Three proposed lower bounds for masses 3/2, 1 and 4 and charges −1, −1 and 8

In the 3D continuum (ħ = 1), three particles with masses 3/2, 1 and 4 and charges −1, −1 and 8 have
H = p₁²/3 + p₂²/2 + p₃²/8 + 1/r₁₂ − 8/r₁₃ − 8/r₂₃.
E is the bottom of the spectrum at zero total momentum.
Test these claims.
(a) Give each attracted particle half of p₃²/8, for reduced masses 24/19 and 8/9, and drop the repulsion: E ≥ −(24/19)·8²/2 − (8/9)·8²/2.
(b) With reduced masses 12/11 and 0.8, the cross term p₁·p₂ vanishes for s orbitals and the repulsion is positive, so E ≥ −384/11 − 25.6.
(c) Particle 1 has at least −384/11, and screens particle 2's attraction from 8 to 7, so E ≥ −384/11 − 0.8·7²/2.

Final and intermediate bounds are rounded outwards (lower ones down, upper ones up) unless marked otherwise, with their coefficients rounded in the safe direction and the masses around a fixed centre up. Gaps come from the printed bounds.

1. A trial state. Any state's mean energy bounds E from above. Put r₁₂ = x + y, r₁₃ = x + z, r₂₃ = y + z, with volume r₁₂r₁₃r₂₃ dx dy dz. For the weight exp(−αx − βy − γz), let Π = αβγ. In units of 1/Π³, the overlap (the integral of 1) is 2(α + β + γ)(αβ + αγ + βγ) − 4Π, and the integral of 1/r₁₂ is 2α²β² + (α + β + γ)Π. By parts, ψ = e^(−F) has ⟨p²⟩ = ⟨∇²F⟩/2. Take ψ = exp(−r₁₂/2 − 6r₁₃ − 4r₂₃).
ψ² has (α, β, γ) = (13, 9, 20), Π = 2340 and overlap 2·42·557 − 4·2340 = 37428. 1/r₁₂ gives 2·117² + 98280 = 125658, 1/r₁₃ gives 2·260² + 98280 = 233480 and 1/r₂₃ gives 2·180² + 98280 = 163080.
Then p₁² gives (1/2)·125658 + 6·233480 = 1463709, p₂² gives (1/2)·125658 + 4·163080 = 715149 and p₃² gives 6·233480 + 4·163080 = 2053200. The kinetic energy is (1/3)·1463709 + (1/2)·715149 + (1/8)·2053200 = 2204255/2 and the net attraction is −125658 + 8·233480 + 8·163080 = 3046822.
Multiplying the exponents by λ gives ⟨H⟩ ≤ 29.4467λ² − 81.4048λ. At λ ≈ 1.382, E ≤ −81.4048²/(4·29.4467) ≤ −56.260.

2. A bound that holds. Since p₃² = (p₁ + p₂)² = p₁²/5 − p₂²/4 + (5/4)(0.8p₁ + p₂)², the kinetic energy is at least that of masses 1.40 and 1.07 around a fixed centre. Without 1/r₁₂ the ground state is exp(−11.2r₁₃ − 8.56r₂₃), at −44.8 − 34.24 = −79.04, and the next level is 25.68 higher. The bare ground state has ⟨r₁₂⟩ = 3/22.4 + 3/17.12 − (3·11.2² + 7·11.2·8.56 + 3·8.56²)/(2·19.76³) ≤ 0.2271, so by Cauchy–Schwarz 1/r₁₂ is at least 1/0.2271 times its projector. That lifts this one state and leaves the next level where it is.
E ≥ −79.04 + min(1/0.2271, 25.68) ≥ −74.637.

3. The claims.
(a) comes to −68.866 (rounded down), and is sound. The two atoms don't commute, but a sum of operators is at least the sum of their minima.
(b) comes to about −60.509, which the bounds here don't decide. The argument fails. The term (1/4)p₁·p₂ takes both signs, and a correlated state can make it negative.
(c) comes to −54.510 (rounded down), and is false: the trial state lies at least 1.75 below it. By Newton's theorem 1/r₂₃ is the most that a spherical cloud can repel, so this is an upper bound.

Result: −68.866 ≤ E ≤ −56.260. Relative to the trial state's total binding, 56.260, the gaps are 32.7% (Bazley) and 22.4% (claim (a)).